Bound states of a waveguide junction with three leads

· · · · A · · ·
· B C · D · · ·
← E · · F · ↑ ·
· G H I J K L M
N O · · P · · ↓
· Q · · R S · ·
· · · · T · · ·

A to T are unit squares. Each arrow continues its row or column to infinity. With hard walls, bound the eigenvalues λₙ of −∇² below the continuum.

Bounds are rounded outwards (lower ones down, upper ones up). Gaps and binding energies come from the printed numbers.

The leads are 1 wide, so the continuum's edge is π² = 9.869604. Cutting off the leads and separating these pieces, with Neumann conditions on all sides that aren't entirely wall, can only lower any level that lies below the edge:

piece | size | hard on | levels/π²
ADF | 1×3 | left, right, top | too high: 1 + (1/6)² = 37/36
BEGO | 1×4 | top | 0 + (1/8)² = 1/64; 0 + (3/8)² = 9/64; 0 + (5/8)² = 25/64; 0 + (7/8)² = 49/64; too high: 1 + (1/8)² = 65/64
C | 1×1 | right, bottom, top | too high: (1/2)² + 1 = 5/4
HI | 2×1 | bottom, top | too high: 0 + 1 = 1
J | 1×1 | no side | 0 + 0 = 0; too high: 0 + 1 = 1
K | 1×1 | bottom, top | too high: 0 + 1 = 1
L | 1×1 | bottom | 0 + (1/2)² = 1/4; too high: 1 + (1/2)² = 5/4
M | 1×1 | right, top | (1/2)² + (1/2)² = 1/2; too high: (1/2)² + (3/2)² = 5/2
N | 1×1 | left, bottom, top | too high: (1/2)² + 1 = 5/4
P | 1×1 | left, right | too high: 1 + 0 = 1
Q, T | 1×1 | left, right, bottom | too high: 1 + (1/2)² = 5/4
RS | 2×1 | left, right | (1/2)² + 0 = 1/4; too high: 1 + 0 = 1

With eight values below 1, at most eight levels lie there. Hard walls around ADFJPRT give 50/49, too high to show binding.

Cut each lead off. A hard wall at the cut raises the levels. A Robin wall with the coefficient κ = √(t − ε), where t is that lead's threshold, can only lower any level that lies below the energy ε. With ε at the edge, finite elements (Lehmann–Goerisch from below, Ritz from above) bracket the count:

lead kept, in widths | Robin levels ≥ | hard levels ≤ | count | time
0 | 6.013, 6.030, 6.550, 7.696, 8.157, 9.605, 9.795, 10.76 | 6.498, 7.282, 8.158, 9.126, 9.817, 10.70 | 5 to 7 | 0.6 s
1/2 | 6.475, 6.799, 7.373, 7.926, 8.158, 9.666, 9.966 | 6.486, 7.008, 8.109, 8.185, 8.246, 9.692, 10.76 | 6 | 0.7 s
3/2 | 6.480, 6.904, 7.663, 8.040, 8.159, 9.670, 9.920 | 6.482, 6.912, 7.702, 8.062, 8.161, 9.679, 10.48 | 6 | 0.8 s

Putting ε at each level gives the lower bounds below, and trial tails that decay at the rate κ give the upper ones. Binding is the edge minus the upper bound.

n | κ | lower | upper | binding/edge | gap/binding
1 | 1.84 | 6.48126 | 6.48156 | 34.3% | 0.0089%
2 | 1.72 | 6.90742 | 6.90799 | 30.0% | 0.019%
3 | 1.478 | 7.68212 | 7.68233 | 22.2% | 0.0096%
4 | 1.348 | 8.05053 | 8.05079 | 18.4% | 0.014%
5 | 1.307 | 8.15976 | 8.16000 | 17.3% | 0.014%
6 | 0.442 | 9.67368 | 9.67408 | 1.98% | 0.20%

So exactly six levels lie below the edge. The maps give the trial probabilities in percent (uncertified), with the sign of ψ, or ± where both signs matter.

n = 1, with under 1% in the leads:
 ·  ·  ·  · <1  ·  ·  ·
 · <1 <1  · <1  ·  ·  ·
 · <1  ·  ·  8  ·  ·  ·
 · <1 <1  8 64  9  1 <1
<1 <1  ·  ·  9  ·  ·  ·
 · <1  ·  ·  1 <1  ·  ·
 ·  ·  ·  · <1  ·  ·  ·

n = 2, with 5% in the leads:
  ·   ·   ·   ·  <1   ·   ·   ·
  ·  +5  +1   ·  <1   ·   ·   ·
  · +27   ·   ·  <1   ·   ·   ·
  · +36  +6  <1  <1  <1  <1  <1
 +2 +17   ·   ·  <1   ·   ·   ·
  ·  +1   ·   ·  <1  <1   ·   ·
  ·   ·   ·   ·  <1   ·   ·   ·

n = 3, with 18% in the leads (rounding makes the sum 98%):
  ·   ·   ·   ·  <1   ·   ·   ·
  ·  <1  <1   ·  <1   ·   ·   ·
  ·  <1   ·   ·  <1   ·   ·   ·
  ·  <1  <1  <1  −1  +6 +53 +20
 <1  <1   ·   ·  <1   ·   ·   ·
  ·  <1   ·   ·  <1  <1   ·   ·
  ·   ·   ·   ·  <1   ·   ·   ·

n = 4, with 8% in the leads:
  ·   ·   ·   ·  <1   ·   ·   ·
  · −14  −2   ·  <1   ·   ·   ·
  · −26   ·   ·  <1   ·   ·   ·
  ·  ±6  +1  <1  <1  <1  <1  <1
 +7 +32   ·   ·  <1   ·   ·   ·
  ·  +4   ·   ·  <1  <1   ·   ·
  ·   ·   ·   ·  <1   ·   ·   ·

n = 5, with under 1% in the leads:
  ·   ·   ·   ·  <1   ·   ·   ·
  ·  <1  <1   ·  <1   ·   ·   ·
  ·  <1   ·   ·  −1   ·   ·   ·
  ·  <1  <1  <1  −2  <1  <1  <1
 <1  <1   ·   ·  +9   ·   ·   ·
  ·  <1   ·   · +65 +14   ·   ·
  ·   ·   ·   ·  +9   ·   ·   ·

n = 6, with 2% in the leads:
  ·   ·   ·   ·  <1   ·   ·   ·
  · −14  −4   ·  <1   ·   ·   ·
  ·  ±5   ·   ·  <1   ·   ·   ·
  · +22 +17  +3  <1  <1  <1  <1
 −7 −20   ·   ·  <1   ·   ·   ·
  ·  −6   ·   ·  <1  <1   ·   ·
  ·   ·   ·   ·  <1   ·   ·   ·